The ground-state spin of Cr₁₂ as a cubane inside an eight-membered ring

All 12 sites are Cr³⁺ (s = 3/2). H = Σ J Sᵢ·Sⱼ over 26 bonds (model values, cm⁻¹):
J = 12 on 1–6, 1–12, 2–6, 2–8, 3–8, 3–10, 4–10, 4–12
J = 10 on 1–2, 1–3, 1–4, 2–3, 2–4, 3–4, 5–6, 5–12, 6–7, 7–8, 8–9, 9–10, 10–11, 11–12
J = 6 on 1–5, 2–7, 3–9, 4–11
Without diagonalizing, which total spin from 0 to 18 has the least energy E(S)? M is the total Sᶻ.

Bounds are rounded outwards (lower ones down, upper ones up). Differences and the percentage come from the printed bounds.

Lieb–Mattis fails on the loop 1–2–3–1, with its 3 antiferromagnetic bonds. A best collinear state turns 2, 3, 4, 5, 7, 9, 11 down and frustrates 1–6, 1–12, 2–3, 2–4, 2–7, 3–4, 3–9, 4–11, for an energy −585 + 2×162 = −261 and |M| = 3. A matrix-product state certifies E(2) ≤ −373.95. Any sector with a lower bound above that is out.

Split H − 54M into solvable pieces and their symmetry images, whose minima add up to a lower bound. S(A) sums the spins on the sites A, and a ⊗ b → c gives the sizes of two spins and of their sum. M′ is a piece's own M:
  8 S₁·S₃ − 8M′ is least at 3/2 ⊗ 3/2 → 0: 8×(−3.75) − 8×0 = −30; likewise S₂·S₄
  1.5 S₅·S₆ − 3M′ is least at 3/2 ⊗ 3/2 → 1: 1.5×(−2.75) − 3×1 = −7.125; likewise S₅·S₁₂, S₆·S₇, S₇·S₈, S₈·S₉, S₉·S₁₀, S₁₀·S₁₁ and S₁₁·S₁₂
  4.5 S₆·S(5,7) − 15M′ is least at 3/2 ⊗ 3 → 5/2: 4.5×(−3.5) − 15×(5/2) = −53.25; likewise S₈·S(7,9), S₁₀·S(9,11) and S₁₂·S(5,11)
  4 S(1,2,6)² − 12M′ is least at spin 1/2: 4×0.75 − 12×(1/2) = −3; likewise S(1,4,12)², S(2,3,8)² and S(3,4,10)²
  1.5 S(1,5,6)² − 7.5M′ is least at spin 3/2: 1.5×3.75 − 7.5×(3/2) = −5.625 [8 images]
  S(1,2,3,4)² − 4M′ is least at spin 1: 2 − 4×1 = −2
  S(1,5)·S(6,12) − 3M′ is least at 3 ⊗ 3 → 2: −9 − 3×2 = −15; likewise S(2,7)·S(6,8), S(3,9)·S(8,10) and S(4,11)·S(10,12)
Bonds in several pieces get their full J: 8 + 2 = 10 on 1–2, 1–3; 2×3 = 6 on 1–5; 8 + 3 + 1 = 12 on 1–6; 4.5 + 3 + 1.5 + 1 = 10 on 5–6 (and bonds equivalent by symmetry). The pieces' fields total 2×12 + 8 + 2×7.5 + 4 + 3 = 54 on 1, 2, 3, 4; 2×15 + 2×7.5 + 3×3 = 54 on 5, 7, 9, 11; 15 + 12 + 2×7.5 + 4×3 = 54 on 6, 8, 10, 12. Subtract the squares' s(s+1) terms, 330. The sum is −2×30 − 8×7.125 − 4×53.25 − 4×3 − 8×5.625 − 2 − 4×15 − 330 = −779, so at M = S, E(S) ≥ −779 + 54S. That reaches −373.95 at S ≈ 7.50, and excludes S ≥ 8.

A moment bound minimizes ⟨H⟩ requiring only ⟨O†O⟩ ≥ 0 for spin polynomials O of a given degree (at degree 3, scalars and vectors on connected sites), and that S² acts as S(S+1) in the moments used. Optimality adds two facts about a sector's lowest state: ⟨[H, Sᵢ·Sⱼ×Sₖ]⟩ = 0, and ⟨[O, [H, O]]⟩ ≥ 0 for O = Σ c Sᵢ·Sⱼ. Certified bounds on E(S) (costs are for S = 2), with a dash where one wasn't run:
S | multiplets | degree 1 (13 moments, <0.1 s) ≥ | degree 2 (330, 0.3 s) ≥ | + optimality (330, 0.4 s) ≥ | + degree 3 (2624, 8 s) ≥ | trial ≤
0 | 52,844 | −452.85 | −364.67 | – | – | –
1 | 149,226 | −474.74 | −375.72 | −373.63 | −367.49 | −361.89
2 | 220,286 | −491.67 | −386.29 | −384.19 | −377.37 | −373.95
3 | 256,816 | −497.57 | −386.38 | −384.41 | −377.28 | −373.19
4 | 258,192 | −491.79 | −375.29 | −373.09 | – | −362.62
5 | 231,308 | −474.50 | −353.39 | – | – | –
6 | 187,396 | −446.50 | −321.83 | – | – | –
7 | 138,216 | −409.86 | −283.00 | – | – | –
The spins not listed are already excluded.

Degree 1 removes none; degree 2 removes S = 0, 5, 6 and 7; optimality removes S = 1 and 4; degree 3 removes none. E(2) is enclosed to 3.42 cm⁻¹ (0.91% of 373.95). The bounds don't decide between S = 2 and 3. The trial energy for S = 3 is 0.76 cm⁻¹ above that for 2, and E(3) is enclosed to 4.09.

Uncertified mean ⟨Sᶻᵢ⟩ at M = S = 2 in the last relaxation (trial state in brackets): 0.18 (0.20) on {1,2,3,4}, 1.09 (1.10) on {5,7,9,11}, −0.78 (−0.80) on {6,8,10,12}. Over all sites they add up to M, apart from rounding.